Rydberg blockade on a 12-site fragment of the face-centred cubic lattice, at detuning Δ = 1

Among 12 atoms, the blockaded pairs are 1–2, 1–3, 1–4, 1–5, 1–6, 2–4, 2–6, 3–5, 3–6, 4–6, 5–6, 6–7, 7–8, 7–9, 7–10, 7–11, 7–12, 8–10, 8–12, 9–11, 9–12, 10–12, 11–12. No such pair may be doubly excited. In units of half the Rabi frequency, H = −Σ σˣᵢ − Δk on the allowed configurations, where k counts excited atoms and Δ = 1. Bound the lowest energy E₀.

Bounds, including those on Hψ/ψ, ⟨k⟩ and the cliques' levels, are rounded outwards (lower ones down, upper ones up). Widths come from the printed bounds.

Keeping the blockade only inside the cliques {1,3,5,6}, {2,4}, {7,9,11,12}, {8,10} enlarges the space, which can only lower the energy. Each clique is then a superatom whose drive grows as √size, with lowest level −(1 + √(1 + 4×4))/2 > −2.562 and −(1 + √(1 + 4×2))/2 = −2, so E₀ ≥ −2×2.562 − 2×2 = −9.124.

Off-diagonal elements are ≤ 0, so E₀ ≥ min Hψ/ψ for any ψ > 0 (Barta). The N(k) configurations with k excitations leave at most F(k) atoms free to be excited. Take ψ = 0.77ᵏ. Then Hψ/ψ (last column) is lowest for an excited set that leaves the most free:
k | N | such a set | its free atoms | F | −k/0.77 − k − 0.77F ≥
0 | 1 | {} | {1…12} | 12 | −9.24
1 | 12 | {2} | {3,5,7…12} | 8 | −8.46
2 | 43 | {2,3} | {7…12} | 6 | −9.22
3 | 48 | {2,3,8} | {9,11} | 2 | −8.44
4 | 16 | {2,3,8,9} | {} | 0 | −9.2
So this ψ gives E₀ ≥ −9.24. From above, ψ = 0.85ᵏ weights the rows by N×0.7225ᵏ ≈ 1, 8.67, 22.4, 18.1, 4.36. The unrounded weights give ⟨k⟩ ≥ 2.295, so E₀ ≤ −(1 + 2/0.85)⟨k⟩ ≤ −7.69.

Now let ψ be any function of k. Barta gives E₀ ≥ −8.82 if every ratio r(k) = ψ(k+1)/ψ(k) has F(k)r(k) ≤ 8.82 − k − k/r(k−1). Rounding each down:
  r(0) = 8.82/12 → 0.735
  r(1) = (8.82 − 1 − 1/0.735)/8 → 0.807
  r(2) = (8.82 − 2 − 2/0.807)/6 → 0.723
  r(3) = (8.82 − 3 − 3/0.723)/2 → 0.835
and finally 8.82 − 4 − 4/0.835 ≈ 0.030 ≥ 0. This is a tridiagonal eigenproblem with squared off-diagonals (k+1)F(k) = 12, 16, 18, 8. Rayleigh's upper bound replaces F(k) by its mean (k+1)N(k+1)/N(k), giving 12, 2²×43/12 ≈ 14.3, 3²×48/43 ≈ 10.0, 4²×16/48 ≈ 5.33.

Or each excited atom brings its own factor:
atoms | neighbours | factor | true occupation ≈
2, 3, 4, 5, 8, 9, 10, 11 | 2: {1,4,6} | 0.9 | 0.31
1, 12 | 1: {2…6} | 0.31 | 0.02
6, 7 | 6: {1…5,7} | 0.31 | 0.01
Of the 120 configurations, none is worse than the first of these three:
  {1,7} excited, none free: −2 − 2/0.31 ≥ −8.452
  {1,12} excited, none free: −2 − 2/0.31 ≥ −8.452
  {2,3,7} excited, none free: −3 − 2/0.9 − 1/0.31 ≥ −8.449
So E₀ ≥ −8.452, against −9.24 with one factor.

Barta's and Rayleigh's bounds, each optimized separately, with parameters counted after symmetry and widths relative to the 4.16638 that driving provably gains below −4:
  ψ(k), from the two tridiagonal eigenvalues (4 parameters): [−8.8143, −7.7585], 25%
  a factor per excited atom (3 parameters): [−8.4434, −8.1589], 6.8%
  × a function of k (6 parameters): [−8.3200, −8.1613], 3.8%
  × a factor per free atom (8 parameters): [−8.16721, −8.16637], 0.020%
  × second-neighbour pair factors (10 parameters): [−8.16647, −8.16638], 0.0022%
  eigenvector (all 120 configurations): [−8.16639, −8.16638]

Elsewhere ψ(k) gives [−2.52, −2.42] at Δ = −4, [−6.64, −5.83] at Δ = 0, [−11.50, −10.43] at Δ = 2 and [−80.41, −80.26] at Δ = 20. For large Δ the ends approach −4Δ − 8/Δ and −4Δ − 5.33/Δ.